The Hartree–Fock weight in the adenine radical cation, from energy moments

The adenine radical cation, C₅H₅N₅⁺, has the SMILES Nc1ncnc2[nH]cnc12 when neutral, whose order numbers its heavy atoms. It is held planar, with these (y, z) in Å: N1 (1.87, −1.70), C2 (0.65, −1.18), N3 (−0.42, −2.02), C4 (−1.63, −1.50), N5 (−1.99, −0.16), C6 (−0.95, 0.63), N7 (−0.89, 2.02), C8 (0.42, 2.36), N9 (1.25, 1.30), C10 (0.42, 0.24), H on N1 (1.97, −2.71), H on N1 (2.70, −1.11). The other hydrogens lie on the outer bisectors, with C–H = 1.09 Å and N–H = 1.01 Å. Ĥ is the Coulomb Hamiltonian of 7 of its 11 valence π electrons (62 electrons in all are frozen) in 8 orbitals: π₃² π₄² π₅² π₆¹ of Hartree–Fock (ROHF) in 6-31G, and the 4 virtual π combinations closest to the STO-3G space. Its rounded integrals define a finite-basis problem, not the continuum one. Energies are in mEh, with totals counted from E(ROHF) = −464.011 Eh. The spin-averaged Fock levels are π₃ −689 (28% on N5), π₄ −625 (32% on N7), π₅ −580 (37% on N3), π₆ −380 (25% on C10), π₇ −26 (26% on C2), π₈ 20 (30% on C6), π₉ 73 (33% on C8) and π₁₀ 215. Percentages are uncertified weights of orbitals on atoms and, below, of vectors in excitations i → a of the ROHF determinant (only the largest are listed).

ψ is the lowest of 2352 ²A″ states (in Cs), with energy E₀. Bound w = |⟨Φ|ψ⟩|², for the ROHF determinant Φ, from its Lanczos coefficients a_k (diagonal) and b_k, which encode its energy moments, and a sharp floor under the second level. Bounds are rounded outwards. Widths are taken from the printed bounds; other table entries, intermediate steps and diagnostics use unrounded values.

As exceptions, (V/D)², the share of the variance and the share of the slack come from the printed numbers.

The second ²A″ level (81% π₅ → π₆), rounded down, is β = 25. A verified Cholesky factorization of Ĥ − β plus a rank-one term proves that only ψ lies below it (this step needs the whole matrix, and is not timed below). So w is Φ's whole weight below 25. These are the heaviest excitations in ψ, each with the norm V and mean energy D of its part of ĤΦ, and the first-order weight (V/D)² (all uncertified):
excitation | coupling V | energy D | (V/D)² | weight in ψ
π₅ → π₆ | 0 | – | 0 | 0.013
π₅² → π₈² | 61 | 766 | 0.0063 | 0.0060
π₃ π₅ → π₆ π₇ | 44 | 620 | 0.0050 | 0.0054
π₅ π₆ → π₇ π₈ | 47 | 657 | 0.0051 | 0.0036
π₄² → π₉² | 53 | 998 | 0.0028 | 0.0028

Their V² make up 23% of the variance, b₁² = 217.32². With a₁ = 0, Cantelli's inequality gives w ≥ 25²/(25² + 217.32²) ≈ 0.013. Next, a₂ = 897.92, so the Ritz values are 448.96 ∓ √(448.96² + 217.32²) = −49.83 and 947.75. As E₀ is below the first, averaging (Ĥ − 947.75)² in Φ gives w ≤ (217.32² + 947.75²)/997.58² ≈ 0.951 (Gauss). For the other side, the pivots of the Lanczos matrix minus β start from d₁ = −25, with d₂ = 897.92 − 25 + 217.32²/25 = 2762.0. Closing the chain with a* = β + b₂²/d₂ = 25 + 374.82²/2762.0 = 75.9 makes β an eigenvalue, with the levels −132.5, 25 and 1081.3 (Gauss–Radau) and the lowest eigenvector (1, −0.6099, 1.0969). No spectrum with these moments has less weight below β (Chebyshev–Markov–Stieltjes), so w ≥ 1/(1 + 0.6099² + 1.0969²) ≈ 0.388.

Repeating this for 10 steps (25 ms to find a_k and b_k), the lowest levels also enclose E₀ (Lehmann, Ritz). The last column uses the uncertified w = 0.90827:
k | a_k | b_k | d_k | a* | E₀ ≥ | E₀ ≤ | w ≥ | w ≤ | width/(1 − w)
1 | 0 | 217 | −25 | −1864 | −1889.1 | 0 | 0.013 | 1 | 11
2 | 898 | 375 | 2762 | 76 | −132.6 | −49.8 | 0.388 | 0.951 | 6.1
3 | 1331 | 615 | 1255 | 326 | −71.7 | −55.4 | 0.734 | 0.935 | 2.2
4 | 1478 | 777 | 1152 | 550 | −62.1 | −56.7 | 0.848 | 0.929 | 0.88
5 | 1658 | 825 | 1109 | 638 | −59.4 | −57.3 | 0.889 | 0.926 | 0.40
6 | 1460 | 872 | 822 | 949 | −58.8 | −57.6 | 0.900 | 0.923 | 0.25
7 | 1667 | 853 | 718 | 1038 | −58.51 | −57.89 | 0.904 | 0.919 | 0.16
8 | 1709 | 845 | 671 | 1090 | −58.43 | −58.09 | 0.9061 | 0.9153 | 0.10
9 | 1737 | 838 | 646 | 1112 | −58.40 | −58.22 | 0.9069 | 0.9122 | 0.058
10 | 1842 | 875 | 730 | 1073 | −58.379 | −58.296 | 0.9073 | 0.9102 | 0.032

At k = 3, 87% of the slack is in the lower bound, whose spectrum puts 0.21 at 25. The true second level has 0.016, and the heaviest excited levels have 0.016 at 26 (81% π₅ → π₆), 0.0037 at 60 (84% π₄ → π₆) and 0.0023 at 326 (18% π₄ π₅ → π₆ π₇), uncertified. Lowering β to −17 or −42 would leave w ≥ 0.436 or 0.078. Knowing E₀ = −58.35 would give Eckart's w ≥ 25/83.35 ≈ 0.299, and Gordon's w ≤ 1/(1 + (58.35/217.32)²) ≈ 0.933, and then [0.838, 0.924] at k = 2, [0.892, 0.919] at k = 3 and [0.903, 0.916] at k = 4.